Concavity in a coupling for two bosons and an impurity on a triangle

The bonds ⟨ij⟩ are 1–2, 1–3, 2–3. Two bosons hop with amplitude −t and an impurity with −t′. Two bosons on one site have energy U, and each boson on the impurity's site adds V. Bound the lowest eigenvalue E(V) over the whole range given, and at its midpoint the ground-state mean O of dH/dV, which is the number of bosons on the impurity's site.
  (a) t = 2; t′ = 4; U = 3; −7 ≤ V ≤ −1
  (b) t = 1; t′ = 3; U = 2; −6 ≤ V ≤ −2
  (c) t = 1; t′ = 1; U = 6; −4 ≤ V ≤ 0
  (d) t = 2; t′ = 4; U = 6; −2 ≤ V ≤ 0

Bounds are rounded outwards (lower ones down, upper ones up). Percentages come from the rounded numbers as printed.

(a) Let ψ depend on the particles' sites, in the order named. No off-diagonal element is positive, so by Perron–Frobenius some ground state is nonnegative and has every symmetry. Up to the site permutations (1 2 3) and (1 2), and exchanging the bosons, the amplitudes (with their weights) are ψ₁ on [1,1,1] (3), ψ₂ on [1,1,2] (6), ψ₃ on [1,2,1] (12), ψ₄ on [1,2,3] (6). The weight w counts the configurations that share an amplitude. H is symmetric for the squared norm Σ wψ², and ⟨H⟩ = Σ wψ(Hψ)/Σ wψ². On the amplitudes, H acts as
  (Hψ)₁ = (3 + 2V)ψ₁ − 8ψ₂ − 8ψ₃
  (Hψ)₂ = −4ψ₁ − ψ₂ − 4ψ₃ − 4ψ₄
  (Hψ)₃ = −2ψ₁ − 2ψ₂ + (−6 + V)ψ₃ − 6ψ₄
  (Hψ)₄ = −4ψ₂ − 12ψ₃

For any positive ψ, the lowest level is a weighted average of the entry-by-entry ratios Hψ/ψ, as the overlap of ψ with that nonnegative ground state shows. So the least ratio is a lower bound (Barta). Barta's bound at the two ends:
  at V = −7, ψ = (58, 27, 45, 31) gives Hψ = (−1214, −563, −941, −648) and E ≥ −607/29 ≥ −20.94
  at V = −1, ψ = (47, 42, 56, 53) gives Hψ = (−737, −666, −888, −840) and E ≥ −111/7 ≥ −15.86
A minimum of linear functions is concave, so in between E lies above the chord through these bounds: E ≥ −15.018 + 0.846V, with its left end kept and its slope rounded down.

The trial state (15, 10, 15, 12) gives
  E ≤ [−6975 − 10680 − 38160 − 15840 + (1350 + 2700)V]/(675 + 600 + 2700 + 864) = (−71655 + 4050V)/4839,
so −18.402 ≤ E(−4) ≤ −18.15. The midpoint's ground state is a trial state at both ends, so E(midpoint ± s) ≤ E(midpoint) ± sO. Thus (−15.86 + 18.15)/3 ≤ O ≤ (−18.15 + 20.94)/3, or 0.763 ≤ O ≤ 0.930. Numerically (uncertified) E(−4) ≈ −18.157 and O ≈ 0.841, so the range is 20% of |O|.

(b) Now
  (Hψ)₁ = (2 + 2V)ψ₁ − 6ψ₂ − 4ψ₃
  (Hψ)₂ = −3ψ₁ − ψ₂ − 2ψ₃ − 2ψ₄
  (Hψ)₃ = −ψ₁ − ψ₂ + (−4 + V)ψ₃ − 4ψ₄
  (Hψ)₄ = −2ψ₂ − 8ψ₃

Barta's bound at the two ends:
  at V = −6, ψ = (52, 19, 32, 20) gives Hψ = (−762, −279, −471, −294) and E ≥ −471/32 ≥ −14.72
  at V = −2, ψ = (47, 34, 53, 45) gives Hψ = (−510, −371, −579, −492) and E ≥ −164/15 ≥ −10.94
The chord gives E ≥ −9.05 + 0.945V.

The trial state (8, 4, 7, 5) gives
  E ≤ [−864 − 1248 − 5040 − 1920 + (384 + 588)V]/(192 + 96 + 588 + 150) = (−9072 + 972V)/1026,
so −12.830 ≤ E(−4) ≤ −12.63. The ends then give (−10.94 + 12.63)/2 ≤ O ≤ (−12.63 + 14.72)/2, or 0.845 ≤ O ≤ 1.045. Numerically E(−4) ≈ −12.633 and O ≈ 0.935, so the range is 21% of |O|.

(c) Now
  (Hψ)₁ = (6 + 2V)ψ₁ − 2ψ₂ − 4ψ₃
  (Hψ)₂ = −ψ₁ + 5ψ₂ − 2ψ₃ − 2ψ₄
  (Hψ)₃ = −ψ₁ − ψ₂ + (−2 + V)ψ₃ − 2ψ₄
  (Hψ)₄ = −2ψ₂ − 4ψ₃

Barta's bound at the two ends:
  at V = −4, ψ = (33, 13, 44, 25) gives Hψ = (−268, −106, −360, −202) and E ≥ −90/11 ≥ −8.19
  at V = 0, ψ = (9, 9, 20, 20) gives Hψ = (−44, −44, −98, −98) and E ≥ −49/10 = −4.9
The chord gives E ≥ −4.9 + 0.8225V.

The trial state (6, 4, 11, 8) gives
  E ≤ [−288 − 576 − 6336 − 2496 + (216 + 1452)V]/(108 + 96 + 1452 + 384) = (−9696 + 1668V)/2040,
so −6.545 ≤ E(−2) ≤ −6.38. The ends then give (−4.9 + 6.38)/2 ≤ O ≤ (−6.38 + 8.19)/2, or 0.740 ≤ O ≤ 0.905. Numerically E(−2) ≈ −6.389 and O ≈ 0.819, so the range is 20% of |O|.

(d) Now
  (Hψ)₁ = (6 + 2V)ψ₁ − 8ψ₂ − 8ψ₃
  (Hψ)₂ = −4ψ₁ + 2ψ₂ − 4ψ₃ − 4ψ₄
  (Hψ)₃ = −2ψ₁ − 2ψ₂ + (−6 + V)ψ₃ − 6ψ₄
  (Hψ)₄ = −4ψ₂ − 12ψ₃

Barta's bound at the two ends:
  at V = −2, ψ = (21, 17, 29, 26) gives Hψ = (−326, −270, −464, −416) and E ≥ −16
  at V = 0, ψ = (37, 37, 58, 58) gives Hψ = (−538, −538, −844, −844) and E ≥ −422/29 ≥ −14.56
The chord gives E ≥ −14.56 + 0.72V.

The trial state (10, 9, 15, 14) gives
  E ≤ [−3960 − 7452 − 38160 − 18144 + (600 + 2700)V]/(300 + 486 + 2700 + 1176) = (−67716 + 3300V)/4662,
so −15.280 ≤ E(−1) ≤ −15.23. The ends then give (−14.56 + 15.23) ≤ O ≤ (−15.23 + 16), or 0.670 ≤ O ≤ 0.770. Numerically E(−1) ≈ −15.234 and O ≈ 0.701, so the range is 14% of |O|.